Which excitation classes a density-matrix bound needs: dimethyl disulfide (CH₃SSCH₃) with C1–S1 at 3.1 Å, (6e, 6o)

The model geometry is C2, with these bond lengths in Å: C1–S1, C2–S2 1.83; S1–S2 2.03; C1–H1, C2–H4 1.08; C1–H2, C2–H6 1.09; C1–H3, C2–H5 1.08. Angles: S2–S1–C1 102°, H1–C1–S1 109°, H2–C1–S1 110°, H3–C1–S1 106°. Dihedrals: C2–S2–S1–C1 90°, S2–S1–C1–H1 56°, H2–C1–S1–S2 −65°, H3–C1–S1–S2 175°. From there C1–S1 is set to 3.1 Å, the pieces moving rigidly. H is the Coulomb Hamiltonian of 6 electrons in the 6 natural orbitals of a singlet CASSCF/6-31G solution, with 22 inner orbitals kept full. This finite model is defined by its integrals in double precision, and its lower bounds say nothing about the continuum.

Orbitals (main atomic weights):
1: σ(C2–H6); C2 2p 43%, H6 1s 40%
2: σ(C2–S2); S2 3p 50%, C2 2p 40%
3: σ(C1–S1); S1 3p 48%, C1 2p 41%
4: σ*(C1–S1); C1 2p 46%, S1 3p 41%
5: σ*(C2–S2); S2 3p 39%, C2 2p 39%
6: σ*(C2–H6); H6 1s 55%, C2 2p 31%

The determinant Φ with occupations |222000⟩ lies at −873.9892 hartree. E is H's lowest singlet eigenvalue, in millihartree (mEh) from there, and −E will be called the correlation energy. If operators are sorted by whether each index is filled or empty in Φ, which classes tighten the lower bound?

Energy bounds are rounded outwards (lower ones down, upper ones up). The gaps and percentages that follow come from the printed numbers.

⟨H⟩ is linear in the one- and two-electron density matrices (the moments), so its minimum under conditions that every state obeys is a lower bound, here certified in interval arithmetic. The minimizing moments are called the optimum. With annihilators a, occupations n = a†a and their total N, ⟨B†B⟩ ≥ 0 for any linear combination B of monomials aa (D), a†a† (Q) or a†a (G). For aaa (T1) or a†aa (T2), the three-electron terms cancel in ⟨B†B + BB†⟩ ≥ 0. The moments are spin-invariant, and obey the sum rules ⟨X(N − 6)⟩ = ⟨XS_z⟩ = 0 for X = 1 or a†a.

Full CI (175 singlet functions) gives a state Ψ with the leading weights |222000⟩ 0.730, |220200⟩ 0.245, |202020⟩ 0.0095, |022002⟩ 0.0054, |200220⟩ 0.0032, |020202⟩ 0.0018 and occupations 1.981, 1.970, 1.497, 0.503, 0.030, 0.020. Ψ proves E ≤ −129.0055 and is numerically exact, so a lower bound's gap to that is its own slack. DQG gives E ≥ −130.538 in 0.1 s, a gap of 1.5325 mEh, or 1.2% of the correlation energy.

Write o for an annihilator on the filled orbitals 1, 2 and 3, and v for one on the empty 4, 5 and 6. The column Φ has ⟨B†B⟩, or ⟨B†B + BB†⟩, in Φ for a monomial B on distinct spin orbitals. Moments are uncertified. Barring one class of monomials from the B of DQG gives:
class | monomials | Φ | E ≥ without it | factor on the gap
oo (D) | C(6,2) = 15 | 1 | −131.59 | ×1.69
ov (D) | 6×6 = 36 | 0 | −130.861 | ×1.21
vv (D) | C(6,2) = 15 | 0 | −131.61 | ×1.70
o†o† (Q) | C(6,2) = 15 | 0 | −131.52 | ×1.64
o†v† (Q) | 6×6 = 36 | 0 | −130.641 | ×1.07
v†v† (Q) | C(6,2) = 15 | 1 | −131.47 | ×1.61
o†o (G) | 6×6 = 36 | 0 | −207.6 | ×51.3
o†v (G) | 6×6 = 36 | 0 | −202.6 | ×48.0
v†o (G) | 6×6 = 36 | 1 | −199.4 | ×45.9
v†v (G) | 6×6 = 36 | 0 | −206.1 | ×50.3

Without vv, the optimum violates D, for example on orbitals 3 [σ(C1–S1)], 4 [σ*(C1–S1)] and 5 [σ*(C2–S2)]. Take B₁ = a₃↓a₃↑, B₂ = a₄↓a₄↑ and B₃ = a₅↓a₅↑.
rounded mean of | Ψ | optimum
B₁†B₁ = n₃↑n₃↓ | 0.748 | 0.749
B₂†B₂ = n₄↑n₄↓ | 0.252 | 0.250
B₃†B₃ = n₅↑n₅↓ | 0.013 | 0.015
B₁†B₂ = a†₃↑a†₃↓a₄↓a₄↑ | −0.434 | −0.433
B₁†B₃ = a†₃↑a†₃↓a₅↓a₅↑ | 0.000 | 0.017
B₂†B₃ = a†₄↑a†₄↓a₅↓a₅↑ | 0.000 | −0.040
For B = B₁ + 2B₂ + 2B₃, the last column gives ⟨B†B⟩ = 0.749 + 4×0.250 + 4×0.015 − 4×0.433 + 4×0.017 − 8×0.040 = −0.175, against 0.072 in Ψ.

Without o†o†, the optimum violates Q, for example on orbitals 2 [σ(C2–S2)], 3 [σ(C1–S1)] and 4 [σ*(C1–S1)]. Take B₁ = a†₄↑a†₄↓, B₂ = a†₃↑a†₃↓ and B₃ = a†₂↑a†₂↓.
rounded mean of | Ψ | optimum
B₁†B₁ = (1−n₄↑)(1−n₄↓) = 1 − n₄↑ − n₄↓ + n₄↑n₄↓ | 0.748 | 0.748
B₂†B₂ = (1−n₃↑)(1−n₃↓) = 1 − n₃↑ − n₃↓ + n₃↑n₃↓ | 0.252 | 0.251
B₃†B₃ = (1−n₂↑)(1−n₂↓) = 1 − n₂↑ − n₂↓ + n₂↑n₂↓ | 0.013 | 0.014
B₁†B₂ = a₄↓a₄↑a†₃↑a†₃↓ = a†₃↑a†₃↓a₄↓a₄↑ | −0.434 | −0.433
B₁†B₃ = a₄↓a₄↑a†₂↑a†₂↓ = a†₂↑a†₂↓a₄↓a₄↑ | 0.000 | 0.007
B₂†B₃ = a₃↓a₃↑a†₂↑a†₂↓ = a†₂↑a†₂↓a₃↓a₃↑ | 0.000 | −0.042
For B = B₁ + 2B₂ + 2B₃, the last column gives ⟨B†B⟩ = 0.748 + 4×0.251 + 4×0.014 − 4×0.433 + 4×0.007 − 8×0.042 = −0.232, against 0.072 in Ψ.

Without o†o, the optimum violates G, for example on orbitals 1 [σ(C2–H6)], 3 [σ(C1–S1)] and 4 [σ*(C1–S1)]. Take B₁ = a†₁↑a₃↓ and B₂ = a†₁↑a₄↓.
rounded mean of | Ψ | optimum
B₁†B₁ = (1−n₁↑)n₃↓ = n₃↓ − n₁↑n₃↓ | 0.007 | 0.017
B₂†B₂ = (1−n₁↑)n₄↓ = n₄↓ − n₁↑n₄↓ | 0.002 | 0.002
B₁†B₂ = (1 − n₁↑)a†₃↓a₄↓ | 0.000 | 0.094
In the last column the cross term's size exceeds the Cauchy–Schwarz limit √(0.017×0.002) = 0.006. For B = B₁ − B₂, ⟨B†B⟩ = 0.017 + 0.002 − 2×0.094 = −0.169, against 0.009 in Ψ.

Now add one three-index class to DQG. An eigenvalue is the least value of a condition's mean square over B with coefficients of norm 1, here at the DQG optimum (– if above −10⁻⁵).
class | monomials | Φ | eigenvalue | E ≥ | gap closed
ooo (T1) | C(6,3) = 20 | 1 | – | −130.538 | 0%
oov (T1) | C(6,2)×6 = 90 | 0 | −0.0031 | −129.733 | 53%
ovv (T1) | 6×C(6,2) = 90 | 0 | −0.0031 | −129.661 | 57%
vvv (T1) | C(6,3) = 20 | 1 | – | −130.538 | 0%
o†oo (T2) | 6×C(6,2) = 90 | 0 | −0.0012 | −130.532 | 0.4%
o†ov (T2) | 6×6×6 = 216 | 0 | −0.0028 | −129.754 | 51%
o†vv (T2) | 6×C(6,2) = 90 | 1 | – | −130.538 | 0%
v†oo (T2) | 6×C(6,2) = 90 | 1 | – | −130.538 | 0%
v†ov (T2) | 6×6×6 = 216 | 0 | −0.0037 | −129.691 | 55%
v†vv (T2) | 6×C(6,2) = 90 | 0 | −0.0016 | −130.494 | 2.9%

Within ovv, the DQG optimum violates T1, for example on orbitals 2 [σ(C2–S2)], 4 [σ*(C1–S1)], 5 [σ*(C2–S2)] and 6 [σ*(C2–H6)]. Take B₁ = a₆↑a₄↑a₂↑ and B₂ = a₅↑a₄↑a₂↑ (braces are anticommutators).
rounded mean of | Ψ | DQG
{B₁†, B₁} = n₂↑n₄↑n₆↑ + (1−n₂↑)(1−n₄↑)(1−n₆↑) = 1 − n₂↑ − n₄↑ − n₆↑ + n₂↑n₄↑ + n₂↑n₆↑ + n₄↑n₆↑ | 0.0124 | 0.0121
{B₂†, B₂} = n₂↑n₄↑n₅↑ + (1−n₂↑)(1−n₄↑)(1−n₅↑) | 0.0008 | −0.0002
{B₁†, B₂} = [n₂↑n₄↑ − (1−n₂↑)(1−n₄↑)]a†₆↑a₅↑ = −(1 − n₂↑ − n₄↑)a†₆↑a₅↑ | 0.0018 | 0.0033
The last column's −0.0002 for B₂ is already impossible, and the cross term makes it worse. For B = B₁ − 3B₂, ⟨B†B + BB†⟩ = 0.0121 − 9×0.0002 − 6×0.0033 = −0.0095, against 0.0088 in Ψ. Alone, this 2×2 block gains next to nothing.

Two classes in the same B also bring their cross terms. The best six of the 21 pairs within T1 or T2:
pair | their separate shares | E ≥ | gap closed
oov with ovv | 53% and 57% | −129.436 | 72%
o†ov with v†ov | 51% and 55% | −129.455 | 71%
o†ov with v†vv | 51% and 2.9% | −129.510 | 67%
o†oo with v†ov | 0.4% and 55% | −129.514 | 67%
ooo with ovv | 0% and 57% | −129.542 | 65%
o†vv with v†ov | 0% and 55% | −129.574 | 63%

Across o†ov and v†ov, the DQG optimum violates T2, for example on orbitals 3 [σ(C1–S1)], 4 [σ*(C1–S1)], 5 [σ*(C2–S2)] and 6 [σ*(C2–H6)]. Take B₁ = a†₆↓a₄↓a₃↑ and B₂ = a†₃↓a₅↓a₃↑.
rounded mean of | Ψ | DQG
{B₁†, B₁} = n₃↑n₄↓(1−n₆↓) + (1−n₃↑)(1−n₄↓)n₆↓ = n₆↓ + n₃↑n₄↓ − n₃↑n₆↓ − n₄↓n₆↓ | 0.00007 | 0.00007
{B₂†, B₂} = n₃↑(1−n₃↓)n₅↓ + (1−n₃↑)n₃↓(1−n₅↓) | 0.00006 | 0.00006
{B₁†, B₂} = [n₃↑ + (1−n₃↑)]a†₃↓a†₄↓a₆↓a₅↓ = a†₃↓a†₄↓a₆↓a₅↓ | 0.00000 | −0.00030
In the last column the cross term's size exceeds the Cauchy–Schwarz limit √(0.00007×0.00006) = 0.00006. For B = B₁ + B₂, ⟨B†B + BB†⟩ = 0.00007 + 0.00006 − 2×0.00030 = −0.00047, against 0.00013 in Ψ. Alone, this 2×2 block gains next to nothing.

Across o†ov and v†vv, the DQG optimum violates T2, for example on orbitals 1 [σ(C2–H6)], 2 [σ(C2–S2)], 5 [σ*(C2–S2)] and 6 [σ*(C2–H6)]. Take B₁ = a†₁↓a₅↑a₂↑ and B₂ = a†₅↓a₆↑a₅↑.
rounded mean of | Ψ | DQG
{B₁†, B₁} = (1−n₁↓)n₂↑n₅↑ + n₁↓(1−n₂↑)(1−n₅↑) = n₁↓ − n₁↓n₂↑ − n₁↓n₅↑ + n₂↑n₅↑ | 0.0007 | 0.0002
{B₂†, B₂} = n₅↑(1−n₅↓)n₆↑ + (1−n₅↑)n₅↓(1−n₆↑) | 0.0005 | 0.0001
{B₁†, B₂} = −[n₅↑ + (1−n₅↑)]a†₂↑a†₅↓a₆↑a₁↓ = −a†₂↑a†₅↓a₆↑a₁↓ | −0.0004 | −0.0009
In the last column the cross term's size exceeds the Cauchy–Schwarz limit √(0.0002×0.0001) = 0.0001. For B = B₁ + B₂, ⟨B†B + BB†⟩ = 0.0002 + 0.0001 − 2×0.0009 = −0.0015, against 0.0004 in Ψ. Alone, this 2×2 block gives E ≥ −130.453, closing 5.5% of the gap.

From the best pair, classes are added according to the eigenvalue that they expose at the last optimum.
added | eigenvalue | spin-adapted operators | E ≥ | gap over −E | DQG gap closed | seconds
oov, ovv | −0.0039 | 72 | −129.436 | 0.33% | 72% | 0.1
ooo | −0.00069 | 81 | −129.298 | 0.23% | 81% | 0.2
vvv | −0.00012 | 90 | −129.261 | 0.20% | 83% | 0.2
o†ov, v†oo | −0.00017 | 207 | −129.232 | 0.18% | 85% | 0.3
v†vv | −0.0012 | 243 | −129.2018 | 0.15% | 87% | 0.3
v†ov | −0.00021 | 324 | −129.1024 | 0.075% | 94% | 0.7
o†vv | −0.00005 | 360 | −129.0733 | 0.053% | 96% | 0.9
o†oo | −0.00004 | 396 | −129.0379 | 0.025% | 98% | 1.1

With 18% of the operators, oov and ovv bring 73% of what all of T1 and T2 bring.